Quantum free energy of a tilted quartic well at T = 1/4

With ħ and Boltzmann's constant 1, H = p²/2 + V on the whole line, and V = x⁴ + x. Bound F = −T ln Z, where Z = tr e^(−H/T).

Bounds are rounded outwards (lower ones down, upper ones up), and the gaps between them come from the printed numbers, unless stated otherwise.

Take a Gaussian state centred at −5/16 with variances 1/4 in x and 1 in p. By Wick, ⟨x⁴⟩ ≈ 0.34352, so ⟨H⟩ ≈ 0.50000 + 0.34352 − 0.31250 ≈ 0.53102. The variances' product is (n + ½)² = 1/4, and that Bose occupation n gives the entropy S = (n + 1)ln(n + 1) − n ln n = 0. Any state has ⟨H⟩ − TS ≥ F (Gibbs–Bogoliubov), so F ≤ 0.5311.

Oscillator states |n⟩ of frequency 2 about −2/7 have ⟨H⟩ ≈ 0.375000n² + 1.61990n + 0.530899, whose lowest values are 0.531, 2.526, 5.271, 8.766, 13.010. By Peierls's inequality their Boltzmann factors sum to at most Z, so all those with n ≤ 39 together give F ≤ 0.5309.

From below, V = (8/7)x² + x − 16/49 + P with P = (x² − 4/7)² ≥ 0. Dropping P lowers every level, and leaves a harmonic well with floor −855/1568 at −7/16 and ω² = 16/7. The floor plus T ln(2 sinh(ω/2T)), about −0.5453 + 0.7553, gives F ≥ 0.2100.

Golden–Thompson, tr e^(A+B) ≤ tr e^A e^B, puts F above its classical value: Z ≤ √(T/2π) ∫e^(−V/T). The first factor is 0.19947, and interval arithmetic puts the integral at most 4.147, so F ≥ 0.0474. Keeping ω²(x + 2/5)²/2 with the kinetic energy, for ω = 8/5, Mehler's kernel gives Z ≤ √(ω/(2π sinh(ω/T))) ∫exp((κ(x + 2/5)² − V)/T) with κ = ω²/2 − Tω tanh(ω/2T) ≈ 0.8813. The first factor is 0.02909, and with κ unrounded the integral is at most 7.0692, so F ≥ 0.3954.

Jensen's inequality for paths about their centroid (Feynman–Hibbs) smears V with variance 1/(12T) = 1/3 into x⁴ + 2x² + x + 1/3. The same formula then bounds Z from below, with an integral of at least 0.243779, so F ≤ 0.7559. Binding paths to their centroid with frequency ω = 2 (Feynman–Kleinert) cuts the variance to v = (T/ω²)(u coth u − 1) ≈ 0.1877, where u = ω/2T, and adds T ln(sinh u/u) − ω²v/2 ≈ 0.1047. The potential is then about x⁴ + 1.126x² + x + 0.2104. Unrounded, it gives an integral of at least 0.6094, so F ≤ 0.5269.

Another split, picked for its gap in a larger basis, is V = (8/3)x² + x − 16/9 + P with P = (x² − 4/3)². Now keep P, and let Π project on the harmonic well's lowest states. The levels of ΠHΠ bound F from above. Replacing P by the smaller PΠ(ΠPΠ)⁻¹ΠP (Bazley–Fox) bounds it from below, and changes only finitely many harmonic levels, so the rest sum exactly. Gaps are relative to the estimated mean energy above V's minimum, Δ ≈ 0.980.
states | F ≥ | F ≤ | gap/Δ | time
2 | 0.500 | 0.550 | 5.1% | <0.01 s
4 | 0.5052 | 0.5148 | 0.98% | <0.01 s
6 | 0.50657 | 0.50701 | 0.045% | <0.01 s
8 | 0.50665 | 0.50676 | 0.011% | <0.01 s
12 | 0.5066626 | 0.5066644 | 0.00018% | <0.01 s
16 | 0.5066629 | 0.5066631 | 2.0×10⁻⁵% | <0.01 s
With 8 states the first levels lie in [0.5067, 0.5069], [2.3689, 2.3694], [4.669, 4.676], [7.30, 7.36], [10.21, 10.29]. With the first split, 12 states would leave an unrounded gap of 0.0059% of Δ.

These are the bounds on F over a range of temperatures, with each simple method's parameters chosen anew.
T | harmonic: F ≥ | classical: F ≥ | Mehler: F ≥ | 16 states | Gaussian: F ≤ | Peierls: F ≤ | Hibbs: F ≤ | Kleinert: F ≤
1 | −0.033 | 0.158 | 0.296 | [0.348, 0.349] | 0.397 | 0.392 | 0.362 | 0.354
1/2 | 0.183 | 0.196 | 0.419 | [0.494, 0.495] | 0.523 | 0.522 | 0.550 | 0.508
1/4 | 0.210 | 0.047 | 0.395 | [0.506, 0.507] | 0.532 | 0.531 | 0.756 | 0.527
1/8 | 0.210 | −0.121 | 0.351 | [0.506, 0.507] | 0.532 | 0.531 | 1.664 | 0.530
1/16 | 0.211 | −0.252 | 0.304 | [0.506, 0.507] | 0.532 | 0.531 | 5.563 | 0.531